Order of two Bloch levels at Γ in a simple cubic lattice with space group P4₁32

A particle in the infinite continuum has H = −∇² + V, with

V = 0.8 C₁ + 0.8 C₂ + 1.5 C₃
C₁ = sin(x + y) + sin(x − y) + cyclic
C₂ = sin 2x sin y − sin 2x cos z + cyclic
C₃ = sin 2x cos y sin z + cyclic

Lengths are in units of a/2π and energies of (2πħ/a)²/2m, for a cube of side a. Reciprocal vectors G = (h, j, l) have integer entries, and |G|² = h² + j² + l².

At Bloch vector k = (0, 0, 0), sector A is even under (x, y, z) → (−x + 3π/2, −z + 3π/2, −y + 3π/2), and odd under (−x, y + π, −z + π). Sector B is even under (x + 3π/2, z + π/2, −y + π/2), and odd under (−x + π/2, z + 3π/2, y + π/2). Bound their lowest levels, E_A and E_B, and Δ = E_B − E_A. “+ cyclic” adds the two images, under x → y → z → x, of all the terms before it in its sum.

Bounds are rounded outwards (lower ones down, upper ones up), and each term in a sum's upper bound is rounded up. Percentages, and bounds on Δ for this V, come from the printed numbers.

Term by term V ≥ −(0.8×6 + 0.8×6 + 1.5×3) = −14.1, and subdividing the cell proves V ≥ v = −3.55.

Sector A has symmetrized waves of kinetic energy 1, 2, 2, …, of which 16 are needed.

function | kinetic energy t | mean square
f₁ = sin y − cos z | 1 | 1
f₂ = cos x cos y + sin x sin z | 2 | 1/2
f₃ = cos y sin z | 2 | 1/4
f₄ = cos x sin y sin z − sin x cos y cos z | 3 | 1/4
f₅ = sin 2x | 4 | 1/2
f₆ = sin x sin 2y − cos x sin 2z | 5 | 1/2
f₇ = cos 2y cos z + sin y cos 2z | 5 | 1/2
f₈ = sin 2x sin y cos z | 6 | 1/8
f₉ = cos x sin 2y cos z + sin x sin y sin 2z | 6 | 1/4
f₁₀ = sin 2x cos 2y − sin 2x cos 2z | 8 | 1/2
f₁₁ = sin 2y sin 2z | 8 | 1/4
f₁₂ = sin 2x sin 2y sin z − sin 2x cos y sin 2z | 9 | 1/4
f₁₃ = cos x cos 2y sin 2z + sin x sin 2y cos 2z | 9 | 1/4
f₁₄ = cos x cos 3y − sin x sin 3z | 10 | 1/2
f₁₅ = cos 3y sin z − cos y sin 3z | 10 | 1/2
f₁₆ = sin x cos 3y cos z + cos x sin y sin 3z | 11 | 1/4

C₁f₁ = −f₁ + 2 f₄ + f₆ − f₇
C₂f₁ = −(1/2) f₂ + f₃ + f₅ − 2 f₈ + f₉ − (1/2) f₁₀ − f₁₁ + (1/2) f₁₄ − (1/2) f₁₅
C₃f₁ = −(1/2) f₄ − (1/2) f₆ + (1/2) f₁₂ − (1/2) f₁₃ − (1/2) f₁₆
Vf₁ = −0.8 f₁ − 0.4 f₂ + 0.8 f₃ + 0.85 f₄ + 0.8 f₅ + 0.05 f₆ − 0.8 f₇ − 1.6 f₈ + 0.8 f₉ − 0.4 f₁₀ − 0.8 f₁₁ + 0.75 f₁₂ − 0.75 f₁₃ + 0.4 f₁₄ − 0.4 f₁₅ − 0.75 f₁₆

So f₁ has energy θ = 1 − 0.8 = 0.2, and squared couplings (after normalization) w₂ = 0.4²/2 = 0.08, w₃ = 0.8²/4 = 0.16, w₄ = 0.85²/4 = 0.180625, w₅ = 0.8²/2 = 0.32, w₆ = 0.05²/2 = 0.00125, w₇ = 0.8²/2 = 0.32, w₈ = 1.6²/8 = 0.32, w₉ = 0.8²/4 = 0.16, w₁₀ = 0.4²/2 = 0.08, w₁₁ = 0.8²/4 = 0.16, w₁₂ = 0.75²/4 = 0.140625, w₁₃ = 0.75²/4 = 0.140625, w₁₄ = 0.4²/2 = 0.08, w₁₅ = 0.4²/2 = 0.08 and w₁₆ = 0.75²/4 = 0.140625. W = V − v is nonnegative with mean 2.75 in f₁, so Cauchy–Schwarz gives W ≥ |Wf₁⟩⟨Wf₁|/⟨f₁, Wf₁⟩ (Aronszajn). This rank-one term lifts the lowest level of −∇² + v from −2.55 to at least E, for any E between that and the next level, −1.55, at which Σ w/(t + v − E) ≤ 2.75²/(E + 2.55) − 2.75. At E = −1.61 the left side is 0.24/0.06 + 0.180625/1.06 + 0.32/2.06 + 0.32125/3.06 + 0.48/4.06 + 0.24/6.06 + 0.28125/7.06 + 0.16/8.06 + 0.140625/9.06 ≤ 4.000 + 0.171 + 0.156 + 0.105 + 0.119 + 0.040 + 0.040 + 0.020 + 0.016 = 4.667 and the right is at least 5.295, so E_A ≥ −1.61. V averages 0 in f₃, so f₁ + u f₃ has energy (0.2 + 0.4 u + 0.5 u²)/(1 + 0.25 u²), and u = −0.42 gives E_A ≤ 0.12.

Sector B starts at t = 1, 2, 3, …, of which twelve are needed.

function | t | mean square
g₁ = sin y + cos z | 1 | 1
g₂ = cos x cos y − sin x sin z | 2 | 1/2
g₃ = cos x sin y sin z + sin x cos y cos z | 3 | 1/4
g₄ = sin x sin 2y + cos x sin 2z | 5 | 1/2
g₅ = cos 2y cos z − sin y cos 2z | 5 | 1/2
g₆ = cos x sin 2y cos z − sin x sin y sin 2z | 6 | 1/4
g₇ = sin 2x cos 2y + sin 2x cos 2z | 8 | 1/2
g₈ = sin 2x sin 2y sin z + sin 2x cos y sin 2z | 9 | 1/4
g₉ = cos x cos 2y sin 2z − sin x sin 2y cos 2z | 9 | 1/4
g₁₀ = cos x cos 3y + sin x sin 3z | 10 | 1/2
g₁₁ = cos 3y sin z + cos y sin 3z | 10 | 1/2
g₁₂ = sin x cos 3y cos z − cos x sin y sin 3z | 11 | 1/4

C₁g₁ = g₁ + 2 g₃ + g₄ − g₅
C₂g₁ = −(1/2) g₂ − g₆ − (1/2) g₇ + (1/2) g₁₀ − (1/2) g₁₁
C₃g₁ = (1/2) g₃ + (1/2) g₄ + (1/2) g₈ − (1/2) g₉ − (1/2) g₁₂
Vg₁ = 0.8 g₁ − 0.4 g₂ + 2.35 g₃ + 1.55 g₄ − 0.8 g₅ − 0.8 g₆ − 0.4 g₇ + 0.75 g₈ − 0.75 g₉ + 0.4 g₁₀ − 0.4 g₁₁ − 0.75 g₁₂

Here θ = 1 + 0.8 = 1.8, and w₂ = 0.4²/2 = 0.08, w₃ = 2.35²/4 = 1.380625, w₄ = 1.55²/2 = 1.20125, w₅ = 0.8²/2 = 0.32, w₆ = 0.8²/4 = 0.16, w₇ = 0.4²/2 = 0.08, w₈ = 0.75²/4 = 0.140625, w₉ = 0.75²/4 = 0.140625, w₁₀ = 0.4²/2 = 0.08, w₁₁ = 0.4²/2 = 0.08 and w₁₂ = 0.75²/4 = 0.140625. Now W has mean 4.35, and E = −1.56 lies between −2.55 and −1.55. The sum is 0.08/0.01 + 1.380625/1.01 + 1.52125/3.01 + 0.16/4.01 + 0.08/6.01 + 0.28125/7.01 + 0.16/8.01 + 0.140625/9.01 ≤ 8.000 + 1.367 + 0.506 + 0.040 + 0.014 + 0.041 + 0.020 + 0.016 = 10.004, against 4.35²/0.99 − 4.35 ≥ 14.763, so E_B ≥ −1.56. V averages 0 in g₃, so g₁ + u g₃ has energy (1.8 + 1.175 u + 0.75 u²)/(1 + 0.25 u²), and u = −1.2 gives E_B ≤ 1.09.

So far −1.68 ≤ Δ ≤ 2.7, which leaves the order open. Now let P project on a sector's n functions of least kinetic energy, listed above or not. Ritz's upper bound ignores the rest. Schur's lower bound keeps the couplings to them, but lowers V to −3.55 among them. Aronszajn's lowers W = V + 3.55 ≥ 0 to WP(PWP)⁻¹PW, and also bounds the second level, which Temple's inequality needs.

sector | n | Ritz (upper) | Schur | Aronszajn | Temple | (upper − best lower)/splitting | time
A | 1 | 0.20 | −1.74 | −1.61 | no bound | 158% | 4 ms
A | 3 | −0.02 | −1.25 | −0.96 | no bound | 82% | 4 ms
A | 8 | −0.28 | −0.57 | −0.53 | −1.58 | 22% | 6 ms
A | 20 | −0.428 | −0.451 | −0.450 | −0.593 | 1.9% | 7 ms
A | 44 | −0.44400 | −0.44497 | −0.44494 | −0.45791 | 0.082% | 14 ms
A | 102 | −0.4448123 | −0.4448175 | −0.4448174 | −0.4449452 | 0.00044% | 31 ms
B | 1 | 1.80 | −1.61 | −1.56 | no bound | 293% | 4 ms
B | 3 | 0.99 | 0.20 | 0.33 | no bound | 58% | 5 ms
B | 9 | 0.79 | 0.65 | 0.66 | −0.75 | 11% | 5 ms
B | 20 | 0.714 | 0.697 | 0.697 | 0.434 | 1.5% | 8 ms
B | 44 | 0.70256 | 0.70156 | 0.70158 | 0.67386 | 0.085% | 13 ms
B | 98 | 0.701729 | 0.701717 | 0.701717 | 0.701143 | 0.0010% | 31 ms

Hence 1.1465293 ≤ Δ ≤ 1.1465464, and A is lower. Among all the levels at this k (uncertified), E_A is shared by bands 2 to 4 and E_B is shared by bands 5 to 7.

First-order perturbation theory gives Δ = 1.6. Second order gives 0.2 − 0.24/1 − 0.180625/2 − 0.32/3 − 0.32125/4 − 0.48/5 − 0.24/7 − 0.28125/8 − 0.16/9 − 0.140625/10 ≈ −0.515 for A, which is provably too low, by about 6.1% of |Δ|. For B it gives 1.8 − 0.08/1 − 1.380625/2 − 1.52125/4 − 0.16/5 − 0.08/7 − 0.28125/8 − 0.16/9 − 0.140625/10 ≈ 0.539, which is provably too low, by about 14% of |Δ|.

With λV in place of V, the two unrounded second-order sums predict Δ ≈ 1.6 λ − 0.5465 λ².

λ | predicted | certified Δ
−1 | −2.15 | [−0.684, −0.683]
0.25 | 0.366 | [0.365, 0.366]
0.5 | 0.663 | [0.667, 0.668]
1 | 1.05 | [1.14, 1.15]
2 | 1.01 | [1.85, 1.86]
4 | −2.34 | [2.78, 2.79]